Weighted Anderson clusters for a spin-½ Heisenberg strip with four sites, one square and two pendant spins per cell

Each cell n ∈ ℤ has spins aₙ, bₙ, cₙ and dₙ of length ½ (ħ = 1), and

H = Σₙ [2 (aₙ·bₙ + bₙ·cₙ + bₙ·dₙ) + aₙ·aₙ₊₁ + bₙ·bₙ₊₁].

Bound the ground-state energy per cell, e, by sharing each coupling among its copies in a finite cluster, equally and then optimally.

Gaps and percentage ranges come from the printed, rounded bounds, and the ranges are rounded outwards (lower ends down, upper ends up).

If the translates of K add up to H, then e is at least K's lowest level. All bounds are verified and rounded outwards. On the consecutive sites a₁, b₁, c₁, d₁, a₂, b₂ (written a₁…b₂), equal shares give

K = a₁·b₁ + a₂·b₂ + a₁·a₂ + 2 (b₁·c₁ + b₁·d₁) + b₁·b₂.

The sectors of K begin at −2.732 for total spin 0 (5 multiplets), −3.2904 for 1 (9), −1.879 for 2 (5) and 2 for 3 (1). The lowest is a root of λ⁴ + 4λ³ + λ² − 5λ − 2. So e ≥ −3.291.

The lowest multiplet has ⟨a₁·b₁⟩ = −0.23 and ⟨a₂·b₂⟩ = −0.49. To first order, moving part of a positive coupling to a copy with a higher mean raises the level. Optimizing and rounding gives

K = 1.75 a₁·b₁ + 0.25 a₂·b₂ + a₁·a₂ + 2 b₁·c₁ + 2 b₁·d₁ + b₁·b₂.

The sectors of K begin at −2.695 for total spin 0, −3.193 for 1, −2.314 for 2 and 2 for 3. So e ≥ −3.193.

Matrix-product states of bond dimension χ give e ≤ −2.797 (χ = 2), −2.897 (χ = 4), −2.920 (χ = 8), −2.928 (χ = 16), −2.930 (χ = 32) and −2.931 (χ = 48). For 12 of the 27 clusters tried, picked by their results, the table has the lower bound with equal shares, that level's total spin, and the bound with optimized shares. A gap is the distance to −2.931 as a fraction of |e| ≈ 2.931.

cluster | spins | states | equal shares | total spin | gap | optimized | gap | time
a₁…b₂ | 6 | 64 | −3.291 | 1 | 12% | −3.193 | 8.9% | 0.03 s
d₁…b₃ | 7 | 128 | −3.291 | degenerate | 12% | −3.193 | 8.9% | 0.04 s
a₁…d₂ | 8 | 256 | −3.193 | 0 | 8.9% | −3.193 | 8.9% | 0.02 s
a₁…a₃ | 9 | 512 | −3.059 | ½ | 4.4% | −3.053 | 4.2% | 0.09 s
a₁…b₃ | 10 | 1024 | −3.213 | 0 | 9.6% | −3.040 | 3.7% | 0.3 s
b₁…c₃ | 10 | 1024 | −3.370 | 0 | 15% | −3.151 | 7.5% | 0.3 s
c₁…d₃ | 10 | 1024 | −3.193 | degenerate | 8.9% | −3.193 | 8.9% | 0.03 s
d₁…a₄ | 10 | 1024 | −3.059 | degenerate | 4.4% | −3.053 | 4.2% | 0.1 s
a₁…c₃ | 11 | 2048 | −3.166 | ½ | 8.0% | −3.029 | 3.3% | 0.4 s
a₁…d₃ | 12 | 4096 | −3.013 | 1 | 2.8% | −3.004 | 2.5% | 0.4 s
a₁…a₄ | 13 | 8192 | −3.019 | ½ | 3.0% | −2.989 | 2.0% | 0.6 s
a₁…b₄ | 14 | 16384 | −3.106 | 1 | 6.0% | −2.981 | 1.7% | 3 s

So −2.981 ≤ e ≤ −2.931. The lower bound comes from the row a₁…b₄, whose shares are listed below. The cluster c₁…d₃, which cuts a₁·a₂, b₁·c₁, b₁·d₁, b₁·b₂ on the left and a₃·a₄, b₃·b₄ on the right, leaves an optimized gap of 0.262, which is 2.4 times the 0.109 of a₁…b₃, which cuts a₀·a₁, b₀·b₁ on the left and a₃·a₄, b₃·c₃, b₃·d₃, b₃·b₄ on the right. On a₁…c₃ optimizing gains 0.137. With the rest kept equal, reweighting aₙ·bₙ, bₙ·cₙ and bₙ·dₙ alone recovers 99% of the unrounded gain; aₙ·aₙ₊₁ and bₙ·bₙ₊₁ alone, 0.7% (separate gains need not add up).

On a₁…b₄, the rounded shares below, listed from left to right, prove e ≥ −2.981. At the optimum, some state of the lowest level gives all copies of a term one mean. The means are uncertified.

term | copies' means at equal shares | new shares | common mean at the optimum | trial state
aₙ·bₙ | −0.29, −0.27, −0.29, −0.64 | 0.27, 1.03, 0.68, 0.02 | −0.335 | −0.341
aₙ·aₙ₊₁ | −0.46, −0.38, −0.29 | 0.31, 0.48, 0.21 | −0.392 | −0.348
bₙ·cₙ | −0.46, −0.46, −0.44 | 0.29, 1.06, 0.65 | −0.435 | −0.434
bₙ·dₙ | −0.46, −0.46, −0.44 | 0.29, 1.06, 0.65 | −0.435 | −0.434
bₙ·bₙ₊₁ | −0.16, −0.16, −0.19 | 0.39, 0.48, 0.13 | −0.179 | −0.165

The classical energy is −2, so fluctuations deepen it by 46.5 to 49.1%. Linear spin-wave theory gives −2.8363, above [−2.981, −2.931].

With coupling J on aₙ·aₙ₊₁ and bₙ·bₙ₊₁, the cluster a₁…b₂ has these rounded best shares. The upper bounds use χ ≤ 16.

J | equal-share bound | shares of aₙ·bₙ | e ≥ | e ≤
0.25 | −2.937 | 2, 0 | −2.643 | −2.589
0.5 | −3.008 | 11/6, 1/6 | −2.798 | −2.691
1.5 | −3.708 | 1.75, 0.25 | −3.661 | −3.199
2 | −4.211 | 1.625, 0.375 | −4.185 | −3.498